A moment bootstrap for the extended Hubbard model on the Lieb ladder at n = 1

Spin-½ electrons move on an infinite one-dimensional lattice with sites A, B, C, D and E in each cell. Each cell's bonds, with the far end's cell offset in brackets, are of two types:
  α: A–C, B–D, C–A(1), D–B(1)
  β: A–E, B–E
Coordination numbers are 3 for A and B, and 2 for C, D and E.

  H = Σ_bonds [−t T_ij + V q_i q_j] + Σ_sites (U/2) q_i²,

with T_ij = Σ_σ (c†_iσ c_jσ + h.c.) and q_i = n_i − 1. Here t = 1, V = 3 and U = 4. There is n = 1 electron per site, and e is the ground-state energy per site. Which families of operators raise the lower bound on e most?

Bounds on e are rounded outwards (lower ones down, upper ones up). Gaps and percentages come from the rounded bounds.

For any operators O_a, the matrix ⟨O_a† O_b⟩ is positive semidefinite. The expectation values (moments) of a ground state averaged over the symmetries of H, particle–hole included, obey this. So the least energy of all symmetric moments that do, and that have the given density, is a lower bound, which a sum of squares certifies. Sites are named by position, so B1 is site B of cell 1. The equations of motion
  [c↑(A1), H] = −[c↑(C0) + c↑(C1) + c↑(E1)] + 4(n↓(A1) − ½) c↑(A1) + 3 [q(C0) + q(C1) + q(E1)] c↑(A1),
  [c↑(C0), H] = −[c↑(A0) + c↑(A1)] + 4(n↓(C0) − ½) c↑(C0) + 3 [q(A0) + q(A1)] c↑(C0),
  [c↑(E0), H] = −[c↑(A0) + c↑(B0)] + 4(n↓(E0) − ½) c↑(E0) + 3 [q(A0) + q(B0)] c↑(E0)
suggest which O to try.

Positive density matrices on single bonds, kept throughout, give e ≥ −3.3299. At that optimum the amplitudes g = ⟨c†_i↑ c_j↑⟩ around site A have Σg² = 3 × 0.4744² ≈ 0.675, above Pauli's limit ⟨n↑⟩(1 − ⟨n↑⟩) = 0.500 × 0.500 ≈ 0.250. Operators are taken from windows: those of radius 0 to 8, counted in bonds, around the site C0 hold 1, 3, 7, 11, …, 32 and 38 sites. Taking as O every c_i and c†_i in the largest window gives −2.7716. That optimum has Σg² = 3 × 0.271² ≈ 0.220. The site is empty, spin up, spin down or doubly occupied with probabilities 0.4602, 0.0398, 0.0398 and 0.4602, for which Cauchy–Schwarz allows 0.0398(√0.4602 + √0.4602)² ≈ 0.073, so no state has these moments. Adding b_iσ = (2n_i,−σ − 1)c_iσ gives −2.3562. With windows of radius 0, 1, 2, 3, 5 and 8 this bound is −3.3299, −2.8906, −2.3841, −2.3748, −2.3565 and −2.3562.

Upper bounds come from trial states. Uncorrelated sites, filled at random so as to minimize just the on-site terms, have energy 0. A Hartree–Fock state (local spins up to 0.36, a net spin of 0.10 per site, densities that differ by up to 0.74 on equivalent sites) gives e ≤ −1.2278. Matrix-product states of bond dimension 16, 40 and 100 give e ≤ −1.2528, −1.2672 and −1.2692, the last with Sᶻ = 1/2 per cell. Large domains of trial states with densities 4/5 and 6/5 give e ≤ −1.8915. A gap is the distance from a lower bound to −1.8915, relative to the energy 1.8915 gained over the uncorrelated sites.

Each round now tries every remaining family and keeps the best. One-site operators fill the window of radius 4, and the others that of radius 3, which has 10 bonds. Here a pair i, j is a bond; a triple i, j, k is any three connected sites; l is two bonds from i; S is the spin. Adjoints and all spin components are included. The 4-site ρ is the density matrix of the sites A0 B0 C0 E0. A ground state also has ⟨[H, O]⟩ = 0, which is tried for number-conserving O of low degree whose equation needs no new moments. Trials above a size limit were skipped. Each entry is the rise of the rounded lower bound, in percent of the distance 0.4647 from −2.3562 to the upper bound, and 0 stands for anything under 0.05.
family | new moments at first | round 1 | round 2 | round 3 | round 4 | round 5 | round 6
{n_i, n_i², S_i, c†_i c_j} | 197 | 76.4 | 7.0 | 1.0 | 0.8 | kept | kept
{c_i c_i, c_i c_j} | 66 | 0 | 0 | 0 | 0 | 0 | 0
q_i c_j | 169 | 82.6 | kept | kept | kept | kept | kept
S_i c_j | 192 | 17.5 | 10.7 | kept | kept | kept | kept
c†_i c_j c_j | 168 | 5.9 | 4.5 | 0 | 0 | 0.1 | 0.3
S_i b_j | 192 | 17.5 | 2.3 | 0 | 0 | 0 | 0.1
q_i b_j | 169 | 50.2 | 3.4 | 0.1 | 0.2 | 0.1 | 0.5
c†_i c_j c_k | 945 | 1.4 | 10.4 | not tried | not tried | not tried | not tried
q_i c_l | 252 | 1.4 | 9.0 | 1.1 | kept | kept | kept
4-site ρ | 444 | 35.4 | 5.1 | 0.5 | 0.1 | 0.4 | 0.6
⟨[H, O]⟩ = 0 | 0 | no equations | 0 | 0 | 0.1 | 0.5 | kept
Once q_i c_j is in, the gain from c†_i c_j c_k grows from 1.4% to 10.4%. Once q_i c_j is in, the gain from q_i c_l grows from 1.4% to 9.0%. Most of what {n_i, n_i², S_i, c†_i c_j} offered in round 1 is also supplied by q_i c_j. Most of what q_i b_j offered in round 1 is also supplied by q_i c_j.

In the ladder each row adds to those above it. The last columns are some uncertified means at one optimum. Sums and limits use their unrounded values.
added | moments | largest matrix | seconds for this solve alone | lower bound | gap | q_i² on C and D | T_ij on α | q_i q_j on α | T_ij on β | q_i q_j on β | Σg² | its Cauchy–Schwarz limit
bonds only | 15 | 4 | <0.1 | −3.3299 | 76% | 0.658 | 1.897 | −0.658 | 1.897 | −0.658 | 0.675 | 0.225
c_i | 36 | 38 | <0.1 | −2.7716 | 47% | 0.920 | 1.082 | −0.920 | 1.082 | −0.920 | 0.220 | 0.073
b_i | 110 | 76 | <0.1 | −2.3562 | 25% | 0.776 | 0.931 | −0.776 | 0.924 | −0.776 | 0.162 | 0.174
q_i c_j | 279 | 96 | 0.2 | −1.9722 | 4.3% | 0.948 | 0.567 | −0.868 | 0.584 | −0.869 | 0.062 | 0.105
S_i c_j | 517 | 116 | 0.3 | −1.9226 | 1.6% | 0.933 | 0.507 | −0.870 | 0.542 | −0.873 | 0.051 | 0.091
q_i c_l | 885 | 140 | 0.7 | −1.9177 | 1.4% | 0.933 | 0.510 | −0.872 | 0.522 | −0.872 | 0.050 | 0.089
{n_i, n_i², S_i, c†_i c_j} | 1053 | 140 | 1 | −1.9140 | 1.2% | 0.931 | 0.507 | −0.873 | 0.511 | −0.873 | 0.048 | 0.088
⟨[H, O]⟩ = 0 | 1053 | 140 | 1 | −1.9117 | 1.1% | 0.938 | 0.497 | −0.879 | 0.506 | −0.879 | 0.047 | 0.083
4-site ρ | 1433 | 140 | 3 | −1.9087 | 0.91% | 0.939 | 0.496 | −0.880 | 0.506 | −0.875 | 0.047 | 0.083
A spin with three neighbours has Σ_j S_i·S_j ≥ −1.25. In the row 'b_i', site A holds a spin with probability 0.224, which allows −0.280, yet the sum is −0.326. The later rows respect this to 0.01 at that site.

From the bound −1.9087 after round 6, leaving out q_i c_j costs 0.0231; c_i costs 0.0178; {n_i, n_i², S_i, c†_i c_j} costs 0.0069; S_i c_j costs 0.0060; ⟨[H, O]⟩ = 0 costs 0.0033; q_i c_l costs 0.0030; 4-site ρ costs 0.0030; b_i costs 0.0019.

The gap 0.0172 of the best bound splits among the terms of H by the difference of their uncertified means:
term | coefficient per site | mean in the bound | in the best trial state | part of the gap
q_i² on A and B | 0.8 | 0.90852 | 0.91509 | 0.0053
q_i² on C and D | 0.8 | 0.93886 | 0.94224 | 0.0027
q_i² on E | 0.4 | 0.93496 | 0.94225 | 0.0029
T_ij on α bonds | −0.8 | 0.49606 | 0.47209 | 0.0192
q_i q_j on α bonds | 2.4 | −0.87958 | −0.88550 | −0.0142
T_ij on β bonds | −0.4 | 0.50553 | 0.47206 | 0.0134
q_i q_j on β bonds | 1.2 | −0.87539 | −0.88551 | −0.0121

Result: −1.9087 ≤ e ≤ −1.8915, a gap of 0.91%. The best single-domain mean-field energy found, −1.2278, is too high by 0.6637 to 0.6809.